Building the Kantorovich potential of three electrons on 12 sites of a triangular lattice

A finite lattice model has three electrons, at most one per site. Along two unit vectors at 60°, the sites are A (2,0), B (4,0), C (0,1), D (1,1), E (2,1), F (4,1), G (0,2), H (1,2), J (2,2), K (3,2), L (1,3), M (0,4):

     A   B
  C D E   F
   G H J K
      L
     M

The Coulomb pair energy 60/r is rounded to w = 60, 35, 30, 23, 20, 17, 17, 15 at squared distances r² = 1, 3, 4, 7, 9, 12, 13, 16. The mean occupations are ρ = A 0.2, B 0.2, C 0.2, D 0.3, E 0.4, F 0.1, G 0.2, H 0.4, J 0.4, K 0.2, L 0.3, M 0.1. A plan is a mixture of configurations (lists of occupied sites) with these means, and V is the least mean repulsion of any plan. No quantum state with these occupations has less.

The pair energies are
   B  C  D  E  F  G  H  J  K  L  M
A 30 35 60 60 23 30 35 30 23 23 17
B    17 23 35 60 17 23 30 35 20 15
C       60 30 15 60 35 23 17 23 20
D          60 20 60 60 35 23 30 23
E             30 35 60 60 35 35 23
F                17 23 35 60 23 17
G                   60 30 20 35 30
H                      60 30 60 35
J                         60 60 30
K                            35 23
L                               60

Given any potential u on the sites, call a configuration's repulsion minus its sum of u its net energy. If c is the lowest of the 220 net energies, averaging gives V ≥ c + Σ u_i ρ_i. Start from the Hartree potential Σ_{j≠i} w_ij ρ_j, rounded: u = A 103, B 75, C 89, D 121, E 121, F 85, G 109, H 126, J 118, K 95, L 107, M 83. The lowest are AGJ, DFL, with c = 90 − 103 − 109 − 118 = −240, so V ≥ −240 + 325.4 = 85.4.

If every lowest configuration has at most k electrons in a set S, but ρ(S) > k, raising u on S by δ gains δ(ρ(S) − k), until a fuller configuration ties. Each step scans many sets for an S with a large gain. It lists the configurations that are lowest, then one that ties with them soonest and its present net energy.
1. S = BCEHJ has ρ = 1.6 but gets at most 1 from AGJ, DFL. CEL has 2 there, at 88 − 89 − 121 − 107 = −229, so δ = 11. Now u = (103, 86, 100, 121, 132, 85, 109, 137, 129, 95, 107, 83), c = −251, V ≥ 92.
2. S = DEGHM has ρ = 1.4 but gets 1 from AGJ, CEL. EGK has 2 there, at 90 − 132 − 109 − 95 = −246, so δ = 5. Now u = (103, 86, 100, 126, 137, 85, 114, 142, 129, 95, 107, 88), c = −256, V ≥ 94.
3. S = ABDEFHJKL has ρ = 2.5 but gets 2 from AGJ, CEL, EGK. BDJ has 3 there, at 88 − 86 − 126 − 129 = −253, so δ = 3. Now u = (106, 89, 100, 129, 140, 88, 114, 145, 132, 98, 110, 88), c = −262, V ≥ 95.5.
4. S = FHM has ρ = 0.6 but gets none from AGJ, BDJ, CEL, EGK. AHK has 1 there, at 88 − 106 − 145 − 98 = −261, so δ = 1. Now u = (106, 89, 100, 129, 140, 89, 114, 146, 132, 98, 110, 89), c = −262, V ≥ 96.1.
5. S = BGHLM has ρ = 1.2 but gets 1 from AGJ, AHK, BDJ, CEL, CFH, CHK, DJM, EFH, EGK. BCH has 2 there, at 75 − 89 − 100 − 146 = −260, so δ = 2. Now u = (106, 91, 100, 129, 140, 89, 116, 148, 132, 98, 112, 91), c = −264, V ≥ 96.5.
6. S = HJL has ρ = 1.1 but gets at most 1 from AGJ, AHK, BCH, BDJ, CEL, CFH, CHK, DJM, EFH, EGK. CHJ has 2 there, at 118 − 100 − 148 − 132 = −262, so δ = 2. Now u = (106, 91, 100, 129, 140, 89, 116, 150, 134, 98, 114, 91), c = −266, V ≥ 96.7.
7. S = DGHL has ρ = 1.2 but gets 1 from AGJ, AHK, BCH, BDJ, CEL, CFH, CHJ, CHK, DJM, EFH. DFH has 2 there, at 103 − 129 − 89 − 150 = −265, so δ = 1. Now u = (106, 91, 100, 130, 140, 89, 117, 151, 134, 98, 115, 91), c = −267, V ≥ 96.9.

The lowest configurations can now be mixed into ρ, and such a plan attains the bound:
probability | configuration | repulsion | sum of u
0.2 | AHK | 35 + 23 + 30 = 88 | 355
0.2 | BDJ | 23 + 30 + 35 = 88 | 355
0.2 | EGL | 35 + 35 + 35 = 105 | 372
0.1 | CEL | 30 + 23 + 35 = 88 | 355
0.1 | CHJ | 35 + 23 + 60 = 118 | 385
0.1 | DJM | 35 + 23 + 30 = 88 | 355
0.1 | EFH | 30 + 60 + 23 = 113 | 380
Hence V = 0.2·88 + 0.2·88 + 0.2·105 + 0.1·88 + 0.1·118 + 0.1·88 + 0.1·113 = 96.9, which is 65.55 below the mean field, Σ_{i<j} w_ij ρ_i ρ_j = 162.45. Relative to that 65.55, the gap was 18% initially, 4.4% after step 2, 1.2% after step 4 and 0.31% after step 6.

Other starting points would have given:
trial potential | u, rounded | lowest | V ≥ | gap
zero | 0, 0, 0, 0, 0, 0, 0, 0, 0, 0, 0, 0 | BCM, CFM | 52 | 68%
the Fermi–Amaldi potential, 2/3 of Σ_{j≠i} w_ij ρ_j | 68, 50, 60, 80, 81, 57, 72, 84, 78, 63, 71, 55 | DFL | 81.3 | 24%
the potential of ρ less the one unit of charge nearest the site (its own first) | 57, 45, 49, 79, 85, 44, 61, 90, 82, 54, 65, 45 | BDJ, DJM | 90.1 | 10%